Boundary terms in a cluster bound for the two-orbital Kanamori model on the chain at n = 2

Spin-½ electrons move on an infinite one-dimensional lattice. Each site i also has a second orbital, labelled i′. The bonds are j–(j+1). Each site has two bonds.

  H = Σ_bonds [−t T_ij − t′ T_i′j′] + Σ_sites [(U/2) q_i² + (U₂/2) q_i′² + U′ q_i q_i′ − J_H(2 S_i·S_i′ + (1/2) q_i q_i′ − P_ii′)],

with T_ij = Σ_σ (c†_iσ c_jσ + h.c.), q_i = n_i − 1, S_i the spin at i and P_ij = c†_i↑ c†_i↓ c_j↓ c_j↑ + h.c. Here t = 1, t′ = 0.5, U = 4, U₂ = 4, U′ = 3.2 and J_H = 0.4. There are n = 2 electrons per site, and e is the ground-state energy per site.

Take 3 consecutive sites, numbered 1 to 3. Which equalities between the means of equivalent operators raise its lower bound on e most, starting from equal weights?

Bounds are rounded outwards (lower ones down, upper ones up). Gaps and percentages come from the printed numbers.

Averaging a ground state over the lattice's symmetries keeps its energy and gives equivalent terms equal means. So if a cluster operator h has the same total coefficient, for each type of term, as one cell of H, then e = ⟨h⟩, which is at least the lowest level λ of h over all sectors of particle number and Sᶻ. Particle–hole symmetry makes a chemical potential unnecessary. A cluster's means refer to the lowest state of h, or to a mixture if there are several. The cluster has the bonds 12 23. Equal weights give
  h = −0.5(T_12 + T_23) − 0.25(T_1′2′ + T_2′3′) + (2/3)(q_1² + q_1′² + q_2² + q_2′² + q_3² + q_3′²) + (q_1 q_1′ + q_2 q_2′ + q_3 q_3′) − (4/15)(S_1·S_1′ + S_2·S_2′ + S_3·S_3′) + (2/15)(P_11′ + P_22′ + P_33′),
and e ≥ −1.1766. The largest sector has 400 states. Some of the means that should agree are (uncertified)
  q_1² 0.187, q_2² 0.309;
  q_1′² 0.106, q_2′² 0.189;
  q_1 q_1′ −0.032, q_2 q_2′ −0.060;
  S_1·S_1′ 0.157, S_2·S_2′ 0.089.

Upper bounds come from trial states. Uncorrelated sites, filled at random so as to minimize just the on-site terms, have energy −0.2. A Hartree–Fock state in a doubled cell (local spins up to 0.47 per orbital, hardly any net spin) gives e ≤ −0.7414. Matrix-product states of bond dimension 16, 40 and 100 give e ≤ −0.8421, −0.8567 and −0.8613. A gap is the distance from a lower bound to −0.8613, relative to the energy −0.2 + 0.8613 = 0.6613 gained over the uncorrelated sites.

If operators F and G are equivalent in the lattice, a multiple of F − G may be added to h, and the best one forces ⟨F⟩ = ⟨G⟩. Below, operators are averaged over the permutations generated by (1 3). For the five types of operator whose means disagree most, among simple ones on up to three orbitals, imposing just the most violated relation gives
  q_2² − q_1², with mean 0.122: e ≥ −1.1139;
  q_2² T_1′2′ − q_1² T_1′2′, with mean 0.092: e ≥ −1.1517;
  q_2′² − q_1′², with mean 0.083: e ≥ −1.1399;
  q_2′² T_12 − q_1′² T_12, with mean 0.081: e ≥ −1.1502;
  S_1·S_1′ − S_2·S_2′, with mean 0.068: e ≥ −1.1405.
Each step below makes such trials and keeps the best, reoptimizing all coefficients.
step | F | G | ⟨F⟩, ⟨G⟩ before | both after | lower bound | its rise as a share of the starting gap
1 | q_2² | q_1² | 0.309, 0.187 | 0.263 | −1.1139 | 20%
2 | S_1·S_1′ | S_2·S_2′ | 0.138, 0.090 | 0.110 | −1.0921 | 6.9%
3 | q_2 q_2′ | q_1 q_1′ | −0.050, −0.110 | −0.052 | −1.0769 | 4.8%
4 | q_2′² | q_1′² | 0.191, 0.126 | 0.154 | −1.0434 | 11%
5 | P_22′ | P_11′ | −0.014, −0.041 | −0.020 | −1.0396 | 1.2%
6 | q_1² S_1′·S_2 | q_2² S_1·S_2′ | 0.003, −0.009 | −0.003 | −1.0372 | 0.8%
7 | q_1′² S_1·S_2′ | q_2′² S_1′·S_2 | 0.002, −0.003 | −0.001 | −1.0359 | 0.4%
8 | q_2² T_1′2′ | q_1² T_1′2′ | 0.255, 0.244 | 0.252 | −1.0354 | 0.2%
9 | q_1² S_1′·S_2′ | q_2² S_1′·S_2′ | −0.083, −0.087 | −0.086 | −1.0350 | 0.1%

At step 2 the largest mismatch, 0.064 between P_22′ and P_11′, would have gained 0.0101, against 0.0218 for the one kept. Steps 6, 7, 8 and 9 bring in operators that h did not contain. Rounded to three decimals, the final certificate adds to h
  0.853(q_2² − q_1²) + 0.393(S_1·S_1′ − S_2·S_2′) + 1.189(q_2 q_2′ − q_1 q_1′) + 0.948(q_2′² − q_1′²) + 0.272(P_22′ − P_11′) + 0.474(q_1² S_1′·S_2 − q_2² S_1·S_2′) + 0.394(q_1′² S_1·S_2′ − q_2′² S_1′·S_2) + 0.086(q_2² T_1′2′ − q_1² T_1′2′) + 0.227(q_1² S_1′·S_2′ − q_2² S_1′·S_2′).
With 0, 1, 2, … electrons the lowest levels are about 7.00, 3.14, 1.05, −0.02, −0.72, −0.97, −1.035, −0.97, −0.72, −0.02, 1.05, 3.14, 7.00. The proved minimum gives e ≥ −1.0353. A separate certificate, not shown, has less rounded coefficients, and its own minimum over all particle numbers gives −1.0350.

Optimizing the weights of H's terms imposes 5 relations and gives −1.0396. Whole families (on any orbitals, primed or not), with X_ij = Σ_σ (c†_iσ c_jσ + h.c.)(n_i,−σ − ½), Y_ij = Σ_σ (c†_iσ c_jσ + h.c.)(n_i,−σ − n_j,−σ)², S_ij = ½ c†_i σ c_j + h.c. (σ being the Pauli matrices) and R_kij = c†_k↑ c†_k↓ (c_i↓ c_j↑ + c_j↓ c_i↑) + h.c., add to that:
family | more relations | lower bound | share of that gap closed
+ q_k² S_i·S_j | 6 | −1.0352 | 2.5%
+ q_k² T_ij | 4 | −1.0389 | 0.4%
+ S_i·S_j | 1 | −1.0391 | 0.3%
+ q_i² q_j² | 2 | −1.0394 | 0.1%
+ the families on up to two orbitals together | 9 | −1.0390 | 0.3%
+ the families on up to three orbitals together | 25 | −1.0342 | 3.0%
The single families' largest mismatches at the optimized weights are q_1² S_1′·S_2 0.003 against q_2² S_1·S_2′ −0.009; q_2² T_1′2′ 0.251 against q_1² T_1′2′ 0.240; S_1′·S_2 −0.105 against S_1·S_2′ −0.123; q_1² q_1′² 0.062 against q_2² q_2′² 0.061.
The families T_ij, q_i q_j, P_ij, X_ij, Y_ij, q_k T_ij, S_k·S_ij and R_kij, with twelve relations in all, gain next to nothing alone and have no row. The last row took 0.5 s from a warm start, and the nine chosen relations reach 99.4% of its gain over their starting point.

The gap 0.1729 of the best bound splits among the terms of H by the difference of their uncertified means:
term | coefficient per site | mean in the bound | in the best trial state | part of the gap
q_i² | 2 | 0.2500 | 0.1976 | −0.1048
q_i′² | 2 | 0.1489 | 0.0956 | −0.1066
q_i q_i′ | 3 | −0.0521 | −0.0274 | 0.0741
S_i·S_i′ | −0.8 | 0.1119 | 0.1565 | −0.0357
P_ii′ | 0.4 | −0.0213 | −0.0104 | 0.0044
T_ij | −1 | 1.1346 | 0.9166 | 0.2180
T_i′j′ | −0.5 | 0.8860 | 0.6388 | 0.1236
These approximate parts add up to 0.1730.

Result: −1.0342 ≤ e ≤ −0.8613, a gap of 26%. The lower bound comes from adding the families on up to three orbitals together, by a separate certificate that is not shown. The best mean-field energy found, −0.7414, is too high by 0.1199 to 0.2928.